Sharing out the kinetic energy in H₆⁵⁺ as a piece of the simple cubic lattice

Nuclei 1–6, each of charge 1, are fixed at (0,0,1), (1,0,0), (1,0,1), (1,1,1), (2,0,0) and (2,1,1), in units of 2. An electron in ℝ³, at distances r₁, …, r₆ from them, has H = −½Δ − 1/r₁ − … − 1/r₆ in atomic units. How well do fragments of fewer than 6 nuclei bound its ground energy E from below?

Bounds are rounded outwards (lower ones down, upper ones up). Gaps, and the percentages of them closed, come from the printed bounds.

The point group Cs makes the sites within {2,4} and {5,6} equivalent. The distances are
site | to 1 | to 2 | to 3 | to 4 | to 5 | to 6
1 | 0 | 2.83 | 2 | 2.83 | 4.47 | 4.47
2 | 2.83 | 0 | 2 | 2.83 | 2 | 3.46
3 | 2 | 2 | 0 | 2 | 2.83 | 2.83
5 | 4.47 | 2 | 2.83 | 3.46 | 0 | 2.83

If H is an average of Hamiltonians with charges on fewer sites, E is at least the average of their ground energies, since H's ground state is a trial state for each of these fragments. If each fragment's weight is shared among its images under Cs, it's enough to match the total charges 1 on {1}, 2 on {2,4}, 1 on {3} and 2 on {5,6}. Single atoms do best with charge 6 each and the weights 1/6, 1/3, 1/6 and 1/3, which gives E ≥ −18. For more sites, a search with linear programs picks weights, and charges in steps of 0.5. Beyond pairs it skips some sets of sites, favouring the most spread out. Pairs are certified in spheroidal coordinates, larger fragments by Birman–Schwinger.

With nearest-neighbour pairs:
−½Δ − 3/r₁ − 3/r₃ (sites 2 apart) ≥ −6.108, weight 1/3
−½Δ − 3/r₂ − 3/r₅ (sites 2 apart) ≥ −6.108, weight 2/3
The charges add up: (1/3)(3) = 1 on {1}; (2/3)(3) = 2 on {2,4}; (1/3)(3) = 1 on {3}; (2/3)(3) = 2 on {5,6}. So E ≥ −(1/3)(6.108) − (2/3)(6.108) ≥ −6.108.

With all pairs:
−½Δ − 3/r₁ − 3/r₅ (sites 4.47 apart) ≥ −5.172, weight 1/3
−½Δ − 3/r₂ − 3/r₄ (sites 2.83 apart) ≥ −5.577, weight 1/3
−½Δ − 3/r₃ − 3/r₅ (sites 2.83 apart) ≥ −5.577, weight 1/3
The charges add up: (1/3)(3) = 1 on {1}; (1/3)(6) = 2 on {2,4}; (1/3)(3) = 1 on {3}; (1/3)(3) + (1/3)(3) = 2 on {5,6}. So E ≥ −(1/3)(5.172) − (1/3)(5.577) − (1/3)(5.577) ≥ −5.442.

With triples:
−½Δ − 2/r₁ − 2/r₂ − 2/r₄ (sites 2.83, 2.83, 2.83 apart) ≥ −3.565, weight 1/2
−½Δ − 2/r₃ − 2/r₅ − 2/r₆ (sites 2.83, 2.83, 2.83 apart) ≥ −3.565, weight 1/2
The charges add up: (1/2)(2) = 1 on {1}; (1/2)(4) = 2 on {2,4}; (1/2)(2) = 1 on {3}; (1/2)(4) = 2 on {5,6}. So E ≥ −(1/2)(3.565) − (1/2)(3.565) ≥ −3.565.

With quadruples:
−½Δ − 1.5/r₁ − 1/r₂ − 1.5/r₄ − 1.5/r₅ (sites 2.83, 2.83, 4.47, 2.83, 2, 3.46 apart) ≥ −2.618, weight 4/11
−½Δ − 1.5/r₁ − 1.5/r₃ − 1.5/r₅ − 1.5/r₆ (sites 2, 4.47, 4.47, 2.83, 2.83, 2.83 apart) ≥ −3.009, weight 10/33
−½Δ − 1.5/r₂ − 1.5/r₃ − 1.5/r₄ − 1.5/r₅ (sites 2, 2.83, 2, 2, 2.83, 3.46 apart) ≥ −3.445, weight 8/33
−½Δ − 2/r₂ − 2/r₃ − 2/r₄ − 2/r₅ ≥ −5.011, weight 1/11
The charges add up: (4/11)(1.5) + (10/33)(1.5) = 1 on {1}; (4/11)(2.5) + (8/33)(3) + (1/11)(4) = 2 on {2,4}; (10/33)(1.5) + (8/33)(1.5) + (1/11)(2) = 1 on {3}; (4/11)(1.5) + (10/33)(3) + (8/33)(1.5) + (1/11)(2) = 2 on {5,6}. So E ≥ −(4/11)(2.618) − (10/33)(3.009) − (8/33)(3.445) − (1/11)(5.011) ≥ −3.155.

All 6 nuclei together, with 10 Sturmian shells each, give −2.8573 ≤ E ≤ −2.8485 in 3.4 s. Gaps are measured from −2.8485.
fragments | site sets tried | lower | gap/(−E) | previous gap closed | added time
atoms | 4 | −18 | 532% | – | –
nearest-neighbour pairs | 3 | −6.108 | 114% | 78% | 0.2 s
all pairs | 9 | −5.442 | 91% | 20% | 0.7 s
triples | 10 | −3.565 | 25% | 72% | 7.2 s
quadruples | 7 | −3.155 | 11% | 57% | 34 s

By weight, the chosen pairs are 3.38 apart, against 2.86 over all 15 pairs. Searching again without one pair and its equivalents takes −5.442 to −5.551 for {3,5}, −5.509 for {1,5} and −5.509 for {2,4}. The pair bound lets each fragment choose its own state, with these uncertified moments:
state | ⟨−½Δ⟩ | ⟨1/r⟩ at 1 | ⟨1/r⟩ at 2,4 | ⟨1/r⟩ at 3 | ⟨1/r⟩ at 5,6
{1,5}, charges 3, 3 | 4.50 | 1.61 | – | – | 1.61
{2,4}, charges 3, 3 | 4.41 | – | 1.66 | – | –
{3,5}, charges 3, 3 | 4.41 | – | – | 1.66 | 1.66
all 6 | 0.61 | 0.449 | 0.637 | 0.889 | 0.425
On average they pay 4.44 of kinetic energy for 9.88 of attraction, where the real state pays 0.61 for 3.5.

The nuclei repel by at least 5.645, so the −6.108 from nearest-neighbour pairs, unlike the atoms' bound, puts this geometry above −0.5, the energy of hydrogen and 5 distant bare nuclei.